Ising model on the stuffed honeycomb lattice, with J₁, J₁′, J₂, J₂′ and h

The infinite stuffed honeycomb lattice consists of the integer points (x, y), of type A where x − y is divisible by 3 and B elsewhere, with metric R² = x² + xy + y². Each site has a spin σ = ±1, and H = Σ J σᵢσⱼ − Σ h σᵢ, counting each pair once, with couplings labelled by symmetry class.

class | R² | example | pairs per site
1 | 1 | (0,0) to (1,0), A–B | 2
1′ | 1 | (1,0) to (0,1), B–B | 1
2 | 3 | (2,0) to (0,1), B–B | 2
2′ | 3 | (0,0) to (1,1), A–A | 1

Bound the ground-state energy per site, E₀, for (J₁, J₁′, J₂, J₂′, h) = (−5, 2, 2, 2, 2), (−10, 9, 4, −4, 1) and (12, 10, 4, −3, 55).

With spatial averages M = ⟨σ⟩ and C = ⟨σᵢσⱼ⟩, the energy per site is E = 2J₁C₁ + J₁′C₁′ + 2J₂C₂ + J₂′C₂′ − (1/3)hM_A − (2/3)hM_B. An inequality that holds in every state of a small cluster can be averaged over all the cluster's symmetry images. That makes it a linear constraint on these moments in any configuration, periodic or not. Below, a, b, c, … are the values on a cluster's sites, in order, and brackets give the classes of their pairs. Each step adds a constraint that the last optimum violates, and minimizes E again. The steps were picked from a wider search, with the final certificate known.

For (−5, 2, 2, 2, 2), E = −(2/3)M_A − (4/3)M_B − 10C₁ + 2C₁′ + 4C₂ + 2C₂′. Term by term, E ≥ −20 at the moments (M_A, M_B, C₁, C₁′, C₂, C₂′) = (1, 1, 1, −1, −1, −1).
On the pair a (2,0), b (0,1) [types BB; in class 2], L₁ = ⟨(1−a)(1−b)⟩ = 1 − 2M_B + C₂ ≥ 0. It was −2 at the last optimum; now linear programming gives E ≥ −56/3 at (1, 0, 1, −1, −1, −1).
On (0,0), (1,1) [types AA; in class 2′], L₂ = ⟨(1−a)(1−b)⟩ = 1 − 2M_A + C₂′ ≥ 0. It was −2; now E ≥ −18 at (0, 0, 1, −1, −1, −1).
On the triangle a (−1,0), b (0,0), c (0,1) [types BAB; ab, bc in class 1; ac in 2], ⟨(a−b+c)²⟩ = 3 − 4C₁ + 2C₂ ≥ 1, as the sum is odd, so L₃ = 1 − 2C₁ + C₂ ≥ 0. It was −2; now E ≥ −34/3 at (0, 1, 1, −1, 1, −1).
On (1,0), (0,1) [types BB; in class 1′], L₄ = ⟨(1−a)(1−b)⟩ = 1 − 2M_B + C₁′ ≥ 0. It was −2; now E ≥ −10 at (0, 0, 1, −1, 1, −1).
On (0,0), (1,0), (1,1) [types ABA; ab, bc in 1; ac in 2′], (a−b+c)² ≥ 1 gives L₅ = 1 − 2C₁ + C₂′ ≥ 0. It was −2; now E ≥ −8 at (0, 0, 0, −1, −1, −1).
On (1,0), (2,0), (0,1) [types BBB; ab, ac in 1′; bc in 2], (a+b+c)² ≥ 1 gives L₆ = 1 + 2C₁′ + C₂ ≥ 0. It was −2; now E ≥ −20/3 at (1, 0, 1, −1, 1, 1).
On (0,0), (1,0), (0,1) [types ABB; ab, ac in 1; bc in 1′], (b+c−a)² ≥ 1 gives L₇ = 1 − 2C₁ + C₁′ ≥ 0. It was −2, but (1/3, 1/3, 1/3, −1/3, −1/3, −1/3) still reaches −20/3.
On the centred triangle a (1,−1), b (−1,0), c (0,0), d (0,1) [types BBAB; ac, bc, cd in 1; ab, ad, bd in 2], ⟨(a+b−c+d−1)²⟩ = 5 + 2M_A − 6M_B − 6C₁ + 6C₂ ≥ 1, so L₈ = 2 + M_A − 3M_B − 3C₁ + 3C₂ ≥ 0. It was −2/3; now E ≥ −172/27 at (1/3, 1/9, 1/3, −1/3, −1/3, −1/3).
On the rhombus a (0,0), b (1,0), c (0,1), d (1,1) [types ABBA; ab, ac, bd, cd in 1; bc in 1′; ad in 2′], ⟨(a−b−c+d−1)²⟩ = 5 − 4M_A + 4M_B − 8C₁ + 2C₁′ + 2C₂′ ≥ 1, so L₉ = 2 − 2M_A + 2M_B − 4C₁ + C₁′ + C₂′ ≥ 0. It was −4/9; now E ≥ −6 at (0, 0, 1/3, −1/3, −1/3, −1/3).
The certificate is E + 6 = (1/2)L₃ + (7/6)L₅ + (1/2)L₆ + (1/6)L₇ + L₈ + (5/6)L₉, in which no term is negative. From above, a search of periodic cells suggests σ = −1 only where x − y ≡ 0, 1, 5 mod 6 (6-site cell). Per cell 4 of 12, 4 of 6, 8 of 12 and 4 of 6 pairs are antiparallel, which matches the optimum, so E₀ = −6.
Relative to the ordering energy (a uniformly random configuration’s energy minus this one’s), 6, the gap went 233%, 211%, 200%, 89%, 67%, 33%, 11%, 11%, 6.2%, 0, and dropping one constraint reopens it to 6.7% (L₃), 13% (L₅), 17% (L₆), 2.2% (L₇), 11% (L₈) or 6.2% (L₉). For general couplings the multipliers are (16J₂ − 4J₁ − 4J₁′ − 4J₂′ − 15h)/12 on L₃, (12J₂′ − 5h)/12 on L₅, (4J₁ + 4J₁′ + 8J₂ + 4J₂′ − 3h)/12 on L₆, (4J₁′ + h − 8J₁ − 16J₂ − 8J₂′)/12 on L₇, h/2 on L₈ and 5h/12 on L₉. Varying h alone, the proof holds for 0 ≤ h ≤ 12/5.

For (−10, 9, 4, −4, 1), E = −(1/3)M_A − (2/3)M_B − 20C₁ + 9C₁′ + 8C₂ − 4C₂′. With L₁ to L₉, E ≥ −152/9 at (1, 1/3, 1/3, −1/3, −1/3, 1).
On the centred triangle a (1,−1), b (1,0), c (2,0), d (0,1) [types BBBB; ab, bc, bd in 1′; ac, ad, cd in 2], ⟨(a+b+c+d−1)²⟩ = 5 − 8M_B + 6C₁′ + 6C₂ ≥ 1, so L₁₀ = 2 − 4M_B + 3C₁′ + 3C₂ ≥ 0. It was −4/3; now E ≥ −149/9 at (2/3, 0, 1/3, −1/3, −1/3, 1).
On the rhombus a (0,0), b (1,0), c (−1,1), d (0,1) [types ABBB; ab, ac, ad in 1; bd, cd in 1′; bc in 2], ⟨(b+c+d−a+1)²⟩ = 5 − 2M_A + 6M_B − 6C₁ + 4C₁′ + 2C₂ ≥ 1, so L₁₁ = 2 − M_A + 3M_B − 3C₁ + 2C₁′ + C₂ ≥ 0. It was −2/3; now E ≥ −49/3 at (0, 0, 1/3, −1/3, −1/3, 1).
On (0,0), (2,0), (1,1) [types ABA; bc in 1; ac in 2′; ab in a further class 3, with R² = 4], (a+b−c)² ≥ 1 gives 1 − C₁ − C₂′ + C₃ ≥ 0. On a (1,−1), b (0,0), c (1,0), d (2,0), e (0,1) [types BABBB; ab, bc, be in 1; ac, cd, ce in 1′; ad, ae, de in 2; bd in 3], ⟨(a−b+c+d+e)²⟩ = 5 − 6C₁ + 6C₁′ + 6C₂ − 2C₃ ≥ 1, so 2 − 3C₁ + 3C₁′ + 3C₂ − C₃ ≥ 0. Adding these two cancels C₃ and leaves L₁₂ = 3 − 4C₁ + 3C₁′ + 3C₂ − C₂′ ≥ 0. It was −4/3; now E ≥ −44/3 at (1, 1/2, 1/2, 0, 0, 1).
The certificate is E + 44/3 = 3L₃ + 4L₇ + (1/6)L₁₀ + (3/2)L₁₂ + (1/3)(1 − M_A) + (5/2)(1 − C₂′). Take σ = −1 only at (0,1), (2,1), with periods (2,2), (−2,4) (12-site 2×2 cell). Per cell 6 of 24, 6 of 12, 12 of 24 and 0 of 12 pairs are antiparallel, which matches the optimum, so E₀ = −44/3.
Relative to the ordering energy, 44/3, the gap went 15%, 13%, 11%, 0, and dropping one constraint reopens it to 5.8% (L₃), 30% (L₇) or 11% (L₁₂). Dropping just L₁₀ costs nothing. The simpler choice of σ = −1 only where x − y ≡ 1, 5 mod 9 (9-site cell) has moments (1, 1/3, 1/3, −1/3, 1/9, 1), so the certificate's nonzero term is L₃ = 4/9, and it lies 3·(4/9) = 4/3 above the lower bound.

For (12, 10, 4, −3, 55), E = −(55/3)M_A − (110/3)M_B + 24C₁ + 10C₁′ + 8C₂ − 3C₂′. With L₁ to L₁₂, E ≥ −64 at (1, 1, −1, 1, 1, 1).
On (0,0), (1,0) [types AB; in class 1], L₁₃ = ⟨(1−a)(1−b)⟩ = 1 − M_A − M_B + C₁ ≥ 0. It was −2; now E ≥ −217/6 at (−1/2, 1/2, −1, 0, 0, 1).
On the sites of L₃, (a+b+c)² ≥ 1 gives L₁₄ = 1 + 2C₁ + C₂ ≥ 0. It was −1; now E ≥ −100/3 at (0, 1/2, −1/2, 0, 0, 1).
On the sites of L₁₁, ⟨(a+b+c+d−1)²⟩ = 5 − 2M_A − 6M_B + 6C₁ + 4C₁′ + 2C₂ ≥ 1, so L₁₅ = 2 − M_A − 3M_B + 3C₁ + 2C₁′ + C₂ ≥ 0. It was −1; now E ≥ −61/2 at (1/2, 1/2, 0, 0, 0, 1).
On (0,0), (2,0), (1,1) [types ABA; bc in 1; ac in 2′; ab in 3], (b+c−a)² ≥ 1 gives 1 + C₁ − C₂′ − C₃ ≥ 0. On a (1,−1), b (0,0), c (1,0), d (2,0), e (0,1) [types BABBB; ab, bc, be in 1; ac, cd, ce in 1′; ad, ae, de in 2; bd in 3], ⟨(a+b+c+d+e−2)²⟩ = 9 − 4M_A − 16M_B + 6C₁ + 6C₁′ + 6C₂ + 2C₃ ≥ 1, so 4 − 2M_A − 8M_B + 3C₁ + 3C₁′ + 3C₂ + C₃ ≥ 0. Adding these two cancels C₃ and leaves L₁₆ = 5 − 2M_A − 8M_B + 4C₁ + 3C₁′ + 3C₂ − C₂′ ≥ 0. It was −1; now E ≥ −424/15 at (1, 1/5, 1/5, −3/5, 1/5, 1).
On a cluster of 13 sites, optimized weights (not listed), checked on all 2¹³ states, give L₁₇ = 28 − 11M_A − 43M_B + 23C₁ + 21C₁′ + 9C₂ − 3C₂′ ≥ 0. It was −4/5; now E ≥ −169/6 at (1, 1/4, 1/4, −1/2, 1/6, 1).
The certificate is E + 169/6 = (1/2)L₄ + (5/24)L₁₀ + (307/24)L₁₃ + (25/12)L₁₆ + (1/8)L₁₇ + (13/24)(1 − C₂′). Take σ = −1 only where 2x − 5y ≡ 1, 2, 5, 13, 16, 17 mod 24 (24-site cell). Per cell 18 of 48, 18 of 24, 20 of 48 and 0 of 24 pairs are antiparallel, which matches the optimum, so E₀ = −169/6.
Relative to the ordering energy, 169/6, the gap went 127%, 28%, 18%, 8.3%, 0.36%, 0, and dropping one constraint reopens it to 0.59% (L₄), 55% (L₁₃), 6.4% (L₁₆) or 0.36% (L₁₇). Dropping just L₁₀ costs nothing. For general couplings the multipliers are (h − 3J₁ − J₁′ − 2J₂)/2 on L₄, (9J₁′ + 10J₂ + h − 15J₁)/24 on L₁₀, (3J₁′ + 15h − 45J₁ − 2J₂)/24 on L₁₃, (3J₁ − 9J₁′ + 6J₂ + h)/12 on L₁₆, (3J₁ + 3J₁′ − 2J₂ − h)/24 on L₁₇ and (9J₁′ + h − 15J₁ − 6J₂ − 24J₂′)/24 on (1 − C₂′). Varying h alone, the proof holds for 54 ≤ h ≤ 58. Above 58 the structure is beaten by σ = −1 only at (0,1), (2,1), with periods (2,2), (−2,4) (12-site 2×2 cell), with moments (1, 1/2, 1/2, 0, 0, 1).

The searches whose results were kept took 2 s.